Contact forces on a line: energy bounds for ABCD with masses 6 : 2 : 1 : 3

Particles on a continuous line, at zero total momentum, have H = Σpᵢ²/2mᵢ − Σgᵢⱼ δ(xᵢ − xⱼ), with ħ = 1, masses m_A = 6, m_B = 2, m_C = 1 and m_D = 3, and couplings g_AB = 2, g_AC = −1, g_AD = 2, g_BC = 3, g_BD = 1 and g_CD = 1. Bound the bottom E of the spectrum of ABCD, and test its stability.

Bounds given as decimals are rounded outwards (lower ones down, upper ones up), and decimal values of ε down. Percentages come from the printed numbers.

Pairs. If the kinetic energy is shared out as Σaᵢⱼpᵢⱼ², with pᵢⱼ conjugate to xᵢ − xⱼ, each attractive pair contributes at least −g²/4a. With μ the reduced mass, the naive a = 1/(6μ) drops the pairs' overall motion, and Hall and Post's a = (mᵢ + mⱼ)/(2μΣm) does not. Their optimized version also mixes spectators' momenta into each pᵢⱼ (particles are numbered alphabetically). Percentages are gaps to the best upper bound, relative to its size.
The attractive pairs AB, AD, BC, BD and CD get a = (1/9, 1/12, 1/4, 5/36, 2/9) and E ≥ −9 − 12 − 9 − 9/5 − 9/8 = −1317/40 (158%), or a = (2/9, 3/16, 3/16, 25/144, 2/9) and E ≥ −9/2 − 16/3 − 12 − 36/25 − 9/8 ≥ −24.40 (91%). With p₁₂ = (p₁ − p₂)/2 + (9/34)p₄, p₁₄ = (p₁ − p₄)/2 + (5/26)p₂ + (3/26)p₃, p₂₃ = (p₂ − p₃)/2 + (25/84)p₁ + (23/84)p₄, p₂₄ = (p₂ − p₄)/2 − (1/11)p₁ + (3/44)p₃ and p₃₄ = (p₃ − p₄)/2 − (29/90)p₁ − (2/9)p₂, the shares can be a = (0.2426, 0.2082, 0.5635, 0.1315, 0.1893), rounded down, and E ≥ −16.14 (26%).

Orderings. Cut space into the orderings of the particles, and split each contact's g into shares y and y′ for the two orderings that meet there. In one ordering, give the particles numbers u that step up by y from left to right. Completing the squares |∂ᵢΨ + 2mᵢuᵢΨ|², with Σmu shifted to 0, absorbs those shares and leaves the energy ε = −2[Σmu² − (Σmu)²/Σm], so E ≥ min ε. One choice is y = g/2. Another is Barta's, 2mᵢuᵢ = −∂ᵢ ln ψ for ψ = exp(−Σκᵢⱼ|xᵢ − xⱼ|) with κ = μg, and then ε is ψ's local energy. Mirror images are counted together.
Here κ = 3 (AB), −6/7 (AC), 4 (AD), 2 (BC), 6/5 (BD) and 3/4 (CD).
ordering | ε for y = g/2 | 2mu from ψ | its ε
ABCD | −321/8 | −43/7, −1/5, 11/28, 119/20 | −9.14
ABDC | −323/24 | −43/7, −1/5, 89/20, 53/28 | −8.25
ACBD | −12 | −43/7, −101/28, 19/5, 119/20 | −1073/56
ACDB | −35/24 | −43/7, −101/28, 71/20, 31/5 | −21.37
ADBC | −39/2 | −43/7, 41/20, 11/5, 53/28 | −6.85
ADCB | −225/8 | −43/7, 41/20, −59/28, 31/5 | −627/40
BACD | −83/24 | −31/5, −1/7, 11/28, 119/20 | −873/56
BADC | −323/24 | −31/5, −1/7, 89/20, 53/28 | −14.71
BCAD | −81/8 | −31/5, 59/28, −13/7, 119/20 | −1009/56
BDAC | −203/24 | −31/5, −71/20, 55/7, 53/28 | −18.65
CABD | −59/6 | −53/28, −55/7, 19/5, 119/20 | −921/56
CBAD | −177/8 | −53/28, −11/5, −13/7, 119/20 | −9.19
Halving is limited by ABCD, where u = (0, 1, 5/2, 3) and E ≥ −2[141/4 − (27/2)²/12] = −321/8 (214%). Barta's choice is limited by ACDB, and gives E ≥ −21.37 (67%).

Best shares. Maximizing min ε, with y + y′ ≥ g at each contact, is a convex problem, whose solution is rounded here. The last column compares its multipliers with the orderings' probabilities in the best one-term trial state, each rounded so that they add up to 1.
ordering | y | ε | probability
ABCD | 0.57, 0.73, 0.43 | −12.94 | 0.036 / 0.041
ABDC | 0.8, 0.67, 0.57 | −13.05 | 0.088 / 0.103
ACBD | −1.27, 2.27, 0.23 | −13.05 | 0.038 / 0.031
ACDB | −1.21, 1.97, 0.77 | −12.92 | 0.041 / 0.032
ADBC | 0.97, 0.33, 1.04 | −13.09 | 0.111 / 0.146
ADCB | 0.95, −0.97, 1.96 | −12.97 | 0.068 / 0.062
BACD | 1.43, 0.1, 0.8 | −13.06 | 0.049 / 0.049
BADC | 1.2, 0.92, 0.2 | −12.99 | 0.133 / 0.123
BCAD | 2.19, −1.1, 1.05 | −13.08 | 0.086 / 0.070
BDAC | 0.76, 1.08, 0.21 | −13.13 | 0.110 / 0.091
CABD | 0.27, 1.3, 0.24 | −13.09 | 0.098 / 0.086
CBAD | 0.81, 0.7, 1.03 | −12.89 | 0.142 / 0.166
So E ≥ −13.13, and with six decimals in y, E ≥ −13.02 (2.0%, 0.09 s).

Upper bounds. The state exp(−Σ c × gap between neighbours) is continuous if each rate c depends only on the two groups that the gap separates, and an ordering then has weight Π1/c, as does its mirror image.
Barta's ψ has c = 43/7 (A|BCD), 31/5 (B|ACD), 53/28 (C|ABD), 119/20 (D|ABC), 222/35 (AB|CD), 39/4 (AC|BD) and 573/140 (AD|BC), and the weighted mean of its unrounded ε gives E ≤ −12.23. Rates (6.8, 5.7, 2.4, 6, 6.8, 9.2, 4.8) give −12.60, and a sum of six such terms gives −12.76 (9.5 s).

Result. The same method bounds the fragments, whose energies are the break-up thresholds. For the whole cluster, −13.02 ≤ E ≤ −12.76. The thresholds obey E(ABD) ≥ −9.36, E(BC) + E(AD) ≥ −7.00, E(ABC) ≥ −5.52 and E(BCD) ≥ −4.89, and the rest are no lower than the last, so ABCD is stable by at least 3.4.